Euler–Rayleigh sums for a finite-range well in four dimensions

(a) A particle in four dimensions has H = p² − λv, with ħ = 1, v = 1/r + 2 for r < 1 and v = 0 beyond. Enclose the coupling λ₁ above which it has a negative level. Also bound the next such coupling λ₂ with the same symmetry.
(b) Enclose the coupling λ₁ above which it has a negative level with angular momentum ℓ = 1. The rest is as in (a).
(c) Enclose the coupling λ₁ above which it has a negative level with angular momentum ℓ = 3. The rest is as in (a).

Bounds are rounded outwards (lower ones down, upper ones up). Gaps and percentages come from the rounded numbers as printed.

(a) The lowest state f is radial. Here ∇²f = f″ + 3f′/r, with weight r³. At zero energy f ∝ 1/r² outside, so f′(1) = −2f(1). The regular solution of −∇²f = λvf is Σ(−λ)ᵏfₖ, with f₀ = 1, and each rⁿ in vfₖ puts rⁿ⁺²/((n + 2)(n + 4)) into fₖ₊₁. With cₖ = fₖ(1) + fₖ′(1)/2, Σ(−λ)ᵏcₖ is entire of order ½ and equals Π(1 − λ/λⱼ). Newton's identities give sₖ = Σλⱼ⁻ᵏ, and sₖ^(−1/k) < λ₁ < sₖ₋₁/sₖ.

Order 1:
  f₁ = r/3 + r²/4
  c₁ = 1/2 + 1/2 = 1
  s₁ = c₁ = 1
so λ₁ ≥ 1.

Order 2:
  f₂ = r²/24 + 11r³/180 + r⁴/48
  c₂ = 1/12 + 11/72 + 1/16 = 43/144
  s₂ = c₁s₁ − 2c₂ = 1 − 43/72 = 29/72
so λ₁ ≥ 1.575 and λ₁ ≤ 2.483.

Order 3:
  f₃ = r³/360 + 13r⁴/2160 + 103r⁵/25200 + r⁶/1152
  c₃ = 1/144 + 13/720 + 103/7200 + 1/288 = 77/1800
  s₃ = c₁s₂ − c₂s₁ + 3c₃ = 29/72 − 43/144 + 77/600 = 93/400
so λ₁ ≥ 1.6262 and λ₁ ≤ 1.7324.

Order 4:
  f₄ = r⁴/8640 + r⁵/3024 + 1219r⁶/3628800 + 1823r⁷/12700800 + r⁸/46080
  c₄ = 1/2880 + 1/864 + 1219/907200 + 1823/2822400 + 1/9216 = 366061/101606400
  s₄ = c₁s₃ − c₂s₂ + c₃s₁ − 4c₄ = 93/400 − 1247/10368 + 77/1800 − 366061/25401600 = 714257/5080320
so λ₁ ≥ 1.633 and λ₁ ≤ 1.6538.

So 1.6330 ≤ λ₁ ≤ 1.6538, a gap of 1.3% of λ₁ itself. Numerically (uncertified) λ₁ ≈ 1.63448. On the same scale the lower bounds 1.0000, 1.5750, 1.6262 and 1.6330 miss it by 39%, 3.6%, 0.51% and 0.091%, and the upper bounds 2.4830, 1.7324 and 1.6538 by 52%, 6.0% and 1.2%.

Removing the first term from s₂, which works best, gives λ₂ ≥ (29/72 − 1/1.6538²)^(−1/2) ≥ 5.1, against about 6.84 (uncertified).

(b) Writing ψ = rYf(r), with Y a spherical harmonic, makes f a radial function in 6 dimensions, with ∇²f = f″ + 5f′/r and weight r⁵. At zero energy f ∝ 1/r⁴ outside, so f′(1) = −4f(1). The regular solution of −∇²f = λvf is Σ(−λ)ᵏfₖ, with f₀ = 1, and each rⁿ in vfₖ puts rⁿ⁺²/((n + 2)(n + 6)) into fₖ₊₁. With cₖ = fₖ(1) + fₖ′(1)/4, Σ(−λ)ᵏcₖ is entire of order ½ and equals Π(1 − λ/λⱼ).

Order 1:
  f₁ = r/5 + r²/6
  c₁ = 1/4 + 1/4 = 1/2
  s₁ = c₁ = 1/2
so λ₁ ≥ 2.

Order 2:
  f₂ = r²/60 + 17r³/630 + r⁴/96
  c₂ = 1/40 + 17/360 + 1/48 = 67/720
  s₂ = c₁s₁ − 2c₂ = 1/4 − 67/360 = 23/360
so λ₁ ≥ 3.95 and λ₁ ≤ 7.83.

Order 3:
  f₃ = r³/1260 + 19r⁴/10080 + 649r⁵/453600 + r⁶/2880
  c₃ = 1/720 + 19/5040 + 649/201600 + 1/1152 = 233/25200
  s₃ = c₁s₂ − c₂s₁ + 3c₃ = 23/720 − 67/1440 + 233/8400 = 221/16800
so λ₁ ≥ 4.236 and λ₁ ≤ 4.857.

Order 4:
  f₄ = r⁴/40320 + r⁵/12960 + 337r⁶/3888000 + 2911r⁷/69854400 + r⁸/138240
  c₄ = 1/20160 + 1/5760 + 337/1555200 + 2911/25401600 + 1/46080 = 175639/304819200
  s₄ = c₁s₃ − c₂s₂ + c₃s₁ − 4c₄ = 221/33600 − 1541/259200 + 233/50400 − 175639/76204800 = 224831/76204800
so λ₁ ≥ 4.29 and λ₁ ≤ 4.459.

So 4.290 ≤ λ₁ ≤ 4.459, a gap of 3.9% of λ₁ itself. Numerically (uncertified) λ₁ ≈ 4.3086. On the same scale the lower bounds 2.000, 3.950, 4.236 and 4.290 miss it by 54%, 8.3%, 1.7% and 0.43%, and the upper bounds 7.830, 4.857 and 4.459 by 82%, 13% and 3.5%.

Removing the first term from s₂, which works best, gives λ₂ ≥ (23/360 − 1/4.459²)^(−1/2) ≥ 8.5, against about 12.2 (uncertified).

(c) Writing ψ = r³Yf(r), with Y a spherical harmonic, makes f a radial function in 10 dimensions, with ∇²f = f″ + 9f′/r and weight r⁹. At zero energy f ∝ 1/r⁸ outside, so f′(1) = −8f(1). The regular solution of −∇²f = λvf is Σ(−λ)ᵏfₖ, with f₀ = 1, and each rⁿ in vfₖ puts rⁿ⁺²/((n + 2)(n + 10)) into fₖ₊₁. With cₖ = fₖ(1) + fₖ′(1)/8, Σ(−λ)ᵏcₖ is entire of order ½ and equals Π(1 − λ/λⱼ).

Order 1:
  f₁ = r/9 + r²/10
  c₁ = 1/8 + 1/8 = 1/4
  s₁ = c₁ = 1/4
so λ₁ ≥ 4.

Order 2:
  f₂ = r²/180 + 29r³/2970 + r⁴/240
  c₂ = 1/144 + 29/2160 + 1/160 = 23/864
  s₂ = c₁s₁ − 2c₂ = 1/16 − 23/432 = 1/108
so λ₁ ≥ 10.3 and λ₁ ≤ 27.

Order 3:
  f₃ = r³/5940 + 31r⁴/71280 + 563r⁵/1544400 + r⁶/10080
  c₃ = 1/4320 + 31/47520 + 563/950400 + 1/5760 = 49/29700
  s₃ = c₁s₂ − c₂s₁ + 3c₃ = 1/432 − 23/3456 + 49/9900 = 193/316800
so λ₁ ≥ 11.79 and λ₁ ≤ 15.2.

So 11.79 ≤ λ₁ ≤ 15.20, a gap of 28% of λ₁ itself. Numerically (uncertified) λ₁ ≈ 12.349. On the same scale the lower bounds 4.00, 10.30 and 11.79 miss it by 68%, 17% and 4.5%, and the upper bounds 27.00 and 15.20 by 119% and 23%.

Removing the first term from s₃, which works best, gives λ₂ ≥ (193/316800 − 1/15.2³)^(−1/3) ≥ 14.5, against about 25.8 (uncertified).